Rydberg blockade on a 20-site patch of the triangular lattice, at detuning Δ = 2

20 atoms sit on a triangular grid of spacing 1 (dots are empty):
   1   2   3   4
 5   6   7   8   9
   .  10  11   .
12  13  14  15  16
  17  18  19  20
A radius of 1.9 blockades 68 pairs. No such pair may be doubly excited. In units of half the Rabi frequency, H = −Σ σˣᵢ − Δk on the allowed configurations, where k counts excited atoms and Δ = 2. Bound the lowest energy E₀.

Bounds, including those on Hψ/ψ, ⟨k⟩ and the cliques' levels, are rounded outwards (lower ones down, upper ones up). Widths come from the printed bounds.

Keeping the blockade only inside the cliques {1,2,5,6}, {3,4,8,9}, {7,10,11,14}, {12,13,17,18}, {15,16,19,20} enlarges the space, which can only lower the energy. Each clique is then a superatom whose drive grows as √size, with lowest level −(2 + √(4 + 4×4))/2 > −3.237, so E₀ ≥ −5×3.237 = −16.185.

Off-diagonal elements are ≤ 0, so E₀ ≥ min Hψ/ψ for any ψ > 0 (Barta). The N(k) configurations with k excitations leave at most F(k) atoms free to be excited. Take ψ = 0.81ᵏ. Then Hψ/ψ (last column) is lowest for an excited set that leaves the most free:
k | N | such a set | its free atoms | F | −k/0.81 − 2k − 0.81F ≥
0 | 1 | {} | {1…20} | 20 | −16.2
1 | 20 | {1} | {3,4,8…20} | 15 | −15.39
2 | 122 | {1,4} | {10…20} | 11 | −15.38
3 | 278 | {1,3,16} | {10,12,13,14,17,18} | 6 | −14.57
4 | 215 | {1,3,10,17} | {16,19,20} | 3 | −15.37
5 | 28 | {1,3,10,16,17} | {} | 0 | −16.18
So this ψ gives E₀ ≥ −16.20. From above, ψ = 1ᵏ weights the rows by N×1ᵏ ≈ 1, 20, 122, 278, 215, 28. The unrounded weights give ⟨k⟩ ≥ 3.159, so E₀ ≤ −(2 + 2/1)⟨k⟩ ≤ −12.63.

Now let ψ be any function of k. Barta gives E₀ ≥ −15.25 if every ratio r(k) = ψ(k+1)/ψ(k) has F(k)r(k) ≤ 15.25 − 2k − k/r(k−1). Rounding each down:
  r(0) = 15.25/20 → 0.762
  r(1) = (15.25 − 2 − 1/0.762)/15 → 0.795
  r(2) = (15.25 − 4 − 2/0.795)/11 → 0.794
  r(3) = (15.25 − 6 − 3/0.794)/6 → 0.911
  r(4) = (15.25 − 8 − 4/0.911)/3 → 0.953
and finally 15.25 − 10 − 5/0.953 ≈ 0.0034 ≥ 0. This is a tridiagonal eigenproblem with squared off-diagonals (k+1)F(k) = 20, 30, 33, 24, 15. Rayleigh's upper bound replaces F(k) by its mean (k+1)N(k+1)/N(k), giving 20, 2²×122/20 ≈ 24.4, 3²×278/122 ≈ 20.5, 4²×215/278 ≈ 12.4, 5²×28/215 ≈ 3.26.

Barta's and Rayleigh's bounds, each optimized separately, with parameters counted after symmetry and widths relative to the 3.4498 that driving provably gains below −10:
  ψ(k), from the two tridiagonal eigenvalues (5 parameters): [−15.2473, −12.7777], 72%
  a factor per excited atom (6 parameters): [−16.1804, −13.2340], 85%
  × a function of k (10 parameters): [−15.1709, −13.2612], 55%
  × a factor per free atom (16 parameters): [−14.0489, −13.4113], 18%
  × pair factors at distance 2 in the blockade graph (38 parameters): [−13.6660, −13.4336], 6.7%
  eigenvector (all 664 configurations): [−13.4499, −13.4498]

Elsewhere ψ(k) gives [−4.03, −3.72] at Δ = −4, [−9.39, −7.87] at Δ = 0 and [−100.75, −100.16] at Δ = 20. For large Δ the ends approach −5Δ − 15/Δ and −5Δ − 3.26/Δ.